Spin conditions in density-matrix bounds: protonated hydrogen cyanide (HCNH⁺) with C–N at 2.3 Å, (6e, 6o)

The model geometry is linear, with these bond lengths in Å: C–N 1.14; C–H1 1.10; N–H2 1.02. From there C–N is set to 2.3 Å, the pieces moving rigidly. H is the Coulomb Hamiltonian of 6 electrons in the 6 natural orbitals of a CASSCF/def2-SVP solution, averaged equally over ³A₁ and ¹A₁, with 4 inner orbitals (4 a₁) kept full. This finite model is defined by its integrals in double precision, and its lower bounds say nothing about the continuum.

Orbitals (C2v labels; main atomic weights):
1 (a₁): σ(C–N); N 2p 44%, N 2s 20%, C 2p 19%
2 (b₁), 3 (b₂): π(C–N); N 2p 55%, C 2p 45%
4 (b₁), 5 (b₂): π*(C–N); C 2p 55%, N 2p 45%
6 (a₁): σ*(C–N); C 2p 39%, C 2s 22%, N 2p 19%

The determinant Φ with occupations |212100⟩ and unpaired spins up lies at −92.4522 hartree. E is H's lowest triplet eigenvalue, in millihartree (mEh) from there, and −E will be called the correlation energy. How much does each way of imposing the spin tighten the lower bound, and can the bounds order the triplet and the singlet of this H?

Energy bounds are rounded outwards (lower ones down, upper ones up). The gaps and percentages that follow come from the printed numbers.

⟨H⟩ is linear in the one- and two-electron density matrices (the moments), so its minimum under conditions that every state obeys is a lower bound, here certified in interval arithmetic. The minimizing moments are called the optimum. With annihilators a, occupations n = a†a and their total N, ⟨B†B⟩ ≥ 0 for any linear combination B of monomials aa (D), a†a† (Q) or a†a (G). For aaa (T1) or a†aa (T2), the three-electron terms cancel in ⟨B†B + BB†⟩ ≥ 0. T2′ is ⟨B†B + CC†⟩ ≥ 0, where C is of type a†aa and B adds single annihilators to it.

Full CI (45 ³A₁ functions) gives a state Ψ with the leading weights |212100⟩ 0.243, |221010⟩ 0.243, |201210⟩ 0.119, |210120⟩ 0.119, |111111⟩ 0.083, |122001⟩ 0.051 and occupations 1.656, 1.167, 1.167, 0.831, 0.831, 0.349. With such a weight, Φ may lie well above the Hartree–Fock determinant, which would make relative gaps look smaller. Another triplet lies only about 5.2 mEh higher, so an optimum may resemble a mixture of states more than Ψ. Ψ proves E ≤ −312.17 and is numerically exact, so a lower bound's gap to that is its own slack. The lowest singlet (¹A₁, led by |222000⟩ 0.274, |211110⟩ 0.157) is at most −322.10, the lowest quintet (⁵B₂, led by |211101⟩ 0.625, |210111⟩ 0.291) is at most −320.3 and the lowest septet (⁷A₁, led by |111111⟩ 1.00) is at most −226.9.

With only ⟨X(N − 6)⟩ = 0, for X = 1 or a†a, every spin is admitted. ⟨X(S_z − 1)⟩ = 0 admits every S ≥ 1. ⟨S²⟩ = 2 on spin-averaged moments admits mixtures, such as 2/3 singlet and 1/3 quintet (2/3×0 + 1/3×6 = 2). Those trial states give 2/3×(−322.10) + 1/3×(−320.3) ≈ −321.5, which is close to E. One can also fix ⟨S²⟩ together with any S_z of the triplet. In the top component, S_z = 1, which is Ψ's and has 4 ↑ and 2 ↓ electrons, ⟨S₋S₊⟩ = 2 − 1×2 = 0, so ⟨XS₊⟩ = 0 as well.

Lower bounds on E, with gaps over the correlation energy:
imposed | moments | DQG | DQG+T1 | DQG+T1+T2′ | seconds | ⟨S²⟩ at DQG
no spin | 120 | −367.1 (18%) | −356.1 (14%) | −339.9 (8.9%) | 0.03/0.05/0.2 | 1.90
S², averaged | 120 | −367.1 (18%) | −356.0 (14%) | −339.8 (8.9%) | 0.03/0.04/0.2 | 2.00
S_z = 1 alone | 276 | −354.4 (14%) | −340.7 (9.1%) | −332.9 (6.6%) | 0.07/0.1/0.5 | 4.79
S², S_z = 0 | 276 | −365.9 (17%) | −354.7 (14%) | −339.7 (8.8%) | 0.06/0.1/0.5 | 2.00
S², S_z = 1, S₊ | 276 | −339.6 (8.8%) | −333.0 (6.7%) | −327.66 (5.0%) | 0.07/0.1/0.6 | 2.00

The top component closes 50% of the averaged DQG gap. In a true triplet, the projection theorem gives that component's n↑, n↓ = n/2 ± 1/2 ⟨s·S⟩ for an orbital with occupation n and spin s. At the DQG optima (uncertified):
orbital | n↑, n↓ in Ψ | top component | averaged n | averaged ⟨s·S⟩ | implied n↑, n↓
1 | 0.894, 0.762 | 0.900, 0.813 | 1.789 | −0.171 | 0.809, 0.980
2 | 0.800, 0.366 | 0.765, 0.351 | 1.158 | 0.564 | 0.861, 0.297
3 | 0.800, 0.366 | 0.765, 0.351 | 1.158 | 0.564 | 0.861, 0.297
4 | 0.632, 0.199 | 0.506, 0.177 | 0.593 | 0.126 | 0.360, 0.234
5 | 0.632, 0.199 | 0.506, 0.177 | 0.593 | 0.126 | 0.360, 0.234
6 | 0.241, 0.108 | 0.558, 0.132 | 0.708 | 0.791 | 0.750, −0.042
No triplet has n₆↓ = −0.042.

With S_z = 1 alone, the DQG optimum breaks ⟨XS₊⟩ = 0 for X = a†₆↓a₆↑.
term of XS₊ | Ψ | that optimum
a†₁↑a†₆↓a₆↑a₁↓ | 0.005 | −0.008
a†₂↑a†₆↓a₆↑a₂↓ | −0.004 | 0.161
a†₃↑a†₆↓a₆↑a₃↓ | −0.004 | 0.161
a†₄↑a†₆↓a₆↑a₄↓ | −0.016 | 0.112
a†₅↑a†₆↓a₆↑a₅↓ | −0.016 | 0.112
n₆↓ − n₆↑n₆↓ | 0.036 | 0.202
sum | 0.001 (0 before rounding) | 0.740

Even in the top component, the DQG optimum violates T1, for example on orbitals 1 [σ(C–N)] and 6 [σ*(C–N)]. For B = a₆↓a₁↓a₁↑ (braces are anticommutators), {B†, B} = n₁↑n₁↓n₆↓ + (1−n₁↑)(1−n₁↓)(1−n₆↓) = 1 − n₁↑ − n₁↓ − n₆↓ + n₁↑n₁↓ + n₁↑n₆↓ + n₁↓n₆↓ has the mean 0.002 in Ψ, but −0.033 in that optimum. Alone, this inequality gives E ≥ −338.9, closing 2.6% of the gap.

There too, the DQG optimum violates T2, for example on orbitals 1 [σ(C–N)], 2 [π(C–N)], 4 [π*(C–N)] and 6 [σ*(C–N)]. Take B₁ = a†₂↑a₁↓a₁↑ and B₂ = a†₄↓a₆↓a₁↓.
rounded mean of | Ψ | DQG
{B₁†, B₁} = n₁↑n₁↓(1−n₂↑) + (1−n₁↑)(1−n₁↓)n₂↑ = n₂↑ + n₁↑n₁↓ − n₁↑n₂↑ − n₁↓n₂↑ | 0.177 | 0.204
{B₂†, B₂} = n₁↓(1−n₄↓)n₆↓ + (1−n₁↓)n₄↓(1−n₆↓) | 0.091 | 0.016
{B₁†, B₂} = −[n₁↓ + (1−n₁↓)]a†₁↑a†₄↓a₆↓a₂↑ = −a†₁↑a†₄↓a₆↓a₂↑ | 0.115 | 0.093
In the last column the cross term's size exceeds the Cauchy–Schwarz limit √(0.204×0.016) = 0.057. For B = B₁ − 2B₂, ⟨B†B + BB†⟩ = 0.204 + 4×0.016 − 4×0.093 = −0.104, against 0.081 in Ψ. Alone, this 2×2 block gains next to nothing.

With averaged moments, the DQG optimum violates T1, for example on orbitals 1 [σ(C–N)] and 6 [σ*(C–N)]. For B = a₆↓a₆↑a₁↑, {B†, B} = n₁↑n₆↑n₆↓ + (1−n₁↑)(1−n₆↑)(1−n₆↓) = 1 − n₁↑ − n₆↑ − n₆↓ + n₁↑n₆↑ + n₁↑n₆↓ + n₆↑n₆↓ has the mean 0.002 in the averaged Ψ, but −0.070 in that optimum.

The singlet is bounded with averaged moments and ⟨S²⟩ = 0. With the top component's bounds and the two trial energies, that encloses its height above the triplet.
conditions | singlet ≥ | at least | at most
DQG | −348.3 | −348.3 − (−312.17) = −36.13 | −322.10 − (−339.6) = 17.50
DQG+T1 | −341.72 | −341.72 − (−312.17) = −29.55 | −322.10 − (−333.0) = 10.90
DQG+T1+T2′ | −332.78 | −332.78 − (−312.17) = −20.61 | −322.10 − (−327.66) = 5.56
No rung decides the order.